Exactly solvable pieces for the SU(3) Heisenberg model on the ruby lattice with centred squares, J = (1, 1, 1)

SU(3) spins, each with three colours, sit on the infinite ruby lattice with centred squares. Its 2D cell has nine sites (A1 to A6, B1 to B3), and A4(0,1) is A4 shifted by (0,1) cells. Each cell's 24 bonds form three symmetry classes:
class 1, J₁ = 1: A1–A3, A1–A5, A2–A4, A2–A6, A3–A5, A4–A6 (making triangles)
class 2, J₂ = 1: A1–A2, A1–A4(0,1), A2–A3(−1,0), A3–A6(0,1), A4–A5(−1,0), A5–A6 (making hexagons)
class 3, J₃ = 1: A1–B1, A1–B2, A2–B1, A2–B3(−1,0), A3–B2, A3–B3, A4–B2(0,−1), A4–B3(−1,0), A5–B1, A5–B3, A6–B1, A6–B2(0,−1) (spokes, making a connected net)
H = Σ J Pᵢⱼ counts each bond once, and Pᵢⱼ swaps two sites' colours. Bound the ground-state energy per site, e.

Decimal bounds are rounded outwards (lower ones down, upper ones up). Gaps and percentages come from the printed numbers.

Let pₖ be the mean of ⟨P⟩ over class k. The classes have 2/3, 2/3 and 4/3 bonds per site, so e = (2/3)p₁ + (2/3)p₂ + (4/3)p₃. An operator inequality on a small piece, averaged over its symmetry copies, constrains p₁, p₂ and p₃ in any state. Minimizing e under such constraints gives a lower bound. A piece's sites are numbered as listed. The sum C of all swaps within a set equals Σ (column − row) over the boxes of its Young diagram, which has at most three rows, and subsets' diagrams combine by the Littlewood–Richardson rule. Diagrams are given by row lengths, in the order of the C terms.

Single bonds allow −1 ≤ p₁, p₂, p₃ ≤ 1, so e ≥ −8/3, with the optimum p = (−1, −1, −1).

Stars.
(a) On the four-arm star {B1, A1, A2, A5, A6}, P₁₂+P₁₃+P₁₄+P₁₅ = C(1…5) − C(2…5) has minimum −2, at [2,2,1] [2,2] (C = −2, 0) and [3,1,1] [3,1] (C = 0, 2), and next −1, at [4,1] [4] (C = 5, 6). Its four bonds of class 3 give 4p₃ ≥ −2, which the last optimum's −4 violates.
(b) On the six-arm star {A1, A2, A3, A5, B1, B2, A4(0,1)}, P₁₂+P₁₃+P₁₄+P₁₅+P₁₆+P₁₇ = C(1…7) − C(2…7) has minimum −2, at [3,3,1] [3,3] (C = 1, 3), [4,2,1] [4,2] (C = 3, 5) and [5,1,1] [5,1] (C = 7, 9), and next −1. Its bonds 1–3, 1–4 (class 1), 1–2, 1–7 (class 2) and 1–5, 1–6 (class 3) give 2p₁ + 2p₂ + 2p₃ ≥ −2, which the last optimum's −6 violates.
By (a) and (b), e = (1/6)(4p₃) + (1/3)(2p₁ + 2p₂ + 2p₃) ≥ −1/3 − 2/3 = −1, now at p = (0, −1/2, −1/2).

Simplices gain nothing, as p = (0, −1/2, −1/2) still satisfies all 3 inequalities kept for these pieces, which aren't listed here.

Complete multipartite pieces.
(c) On the square {A1, A6, A2, B1} (opposite corners first), P₁₃+P₁₄+P₂₃+P₂₄ = C(1…4) − C(3,4) − C(1,2) has minimum −2, at [2,1,1] [2] [1,1] (C = −2, 1, −1) and [2,2] [2] [2] (C = 0, 1, 1), up to swapping like groups of sites, and next 0, for example at [2,1,1] [1,1] [1,1] (C = −2, −1, −1). Its bonds 2–3 (class 1), 1–3 (class 2) and 1–4, 2–4 (class 3) give p₁ + p₂ + 2p₃ ≥ −2, which the last optimum's −3/2 satisfies.
They gain nothing, as p = (0, −1/2, −1/2) still satisfies all 4 inequalities kept for these pieces. The others aren't listed here.

Pieces with weighted inner bonds gain nothing, as p = (0, −1/2, −1/2) still satisfies all 54 inequalities kept for these pieces, which aren't listed here.

Trial states give upper bounds.
A group of n sites, antisymmetrized in n colours, has P = −1 inside. Between groups of n and m sites with s colours in common, ⟨P⟩ = s/(nm).
Colour {A1, A3, B2} with 1,2,3, {A2, A4, B3(−1,0)} with 1,2,3 and {A5, A6, B1} with 1,2,3, and repeat in every cell. Then p₁ = (2 × (−1) + 4 × 1/3)/6 = −1/9, p₂ = (−1 + 5 × 1/3)/6 = 1/9 and p₃ = (6 × (−1) + 6 × 1/3)/12 = −1/3, so e ≤ −4/9 < −0.4444.
Random colours have e = 8/9, and the trial state gains 4/3 on that.

Each row keeps the pieces above it, except in the last column. Gaps run from the exact fractions above to the −4/9 of the trial state, relative to that gain.
pieces added | inequalities kept for these pieces (the strongest for each left side) | e ≥ | gap | e ≥ from these and single bonds
single bonds | 6 | −2.6667 | 167% | −2.6667
stars | 16 | −1.0000 | 42% | −1.0000
simplices | 3 | −1.0000 | 42% | −2.6667
complete multipartite pieces | 4 | −1.0000 | 42% | −1.3334
pieces with weighted inner bonds | 54 | −1.0000 | 42% | −1.2223
The last column also rests on:
  3p₁ + 3p₂ + 3p₃ ≥ −5, from weights 3 (2–3, 2–4) and 1 (1–2, 1–3, 1–4) on the braced square {B1, A1, A2, A5}
  2p₁ + 2p₂ + 6p₃ ≥ −4, from weights 1 (1–2, 1–3, 1–4, 1–5, 1–6, 1–7, 2–3, 2–4, 5–6, 5–7) on the 7-site piece {A1, B1, A2, A5, B2, A3, A4(0,1)}
  for complete multipartite pieces, e = (2/3)(p₁ + p₂ + 2p₃) ≥ −4/3
  for pieces with weighted inner bonds, e = (1/9)(3p₁ + 3p₂ + 3p₃) + (1/6)(2p₁ + 2p₂ + 6p₃) ≥ −5/9 − 2/3 = −11/9
Of the inequalities kept in all rows together, 72 aren't printed above, as no bound in the table needs them.

So −1.0000 ≤ e ≤ −0.4444. The trial state leaves slack 2/3 in (a) and 4/3 in (b). Multiplied by 1/6 and 1/3, that is 20% and 80% of the gap of 5/9. With e ≤ −4/9, single bonds and the lettered inequalities force −0.500 ≤ p₃ ≤ 0.334.

With unweighted pieces alone, the bound depends on the number of colours as follows:
colours | inequalities that decide | e ≥
2 | 3p₁ ≥ 0 (triangle); p₂ + 2p₃ ≥ 0 (triangle) | 0
3 | 4p₃ ≥ −2 (four-arm star); 2p₁ + 2p₂ + 2p₃ ≥ −2 (six-arm star) | −1
4 | 4p₃ ≥ −3 (four-arm star); 2p₁ + 2p₂ + 2p₃ ≥ −3 (six-arm star) | −3/2
5 | p₃ ≥ −1 (bond); 2p₁ + 2p₂ + 2p₃ ≥ −4 (six-arm star) | −2
6 | p₃ ≥ −1 (bond); 2p₁ + 2p₂ + 2p₃ ≥ −5 (six-arm star) | −7/3
8 | p₁ ≥ −1 (bond); p₂ ≥ −1 (bond); p₃ ≥ −1 (bond) | −8/3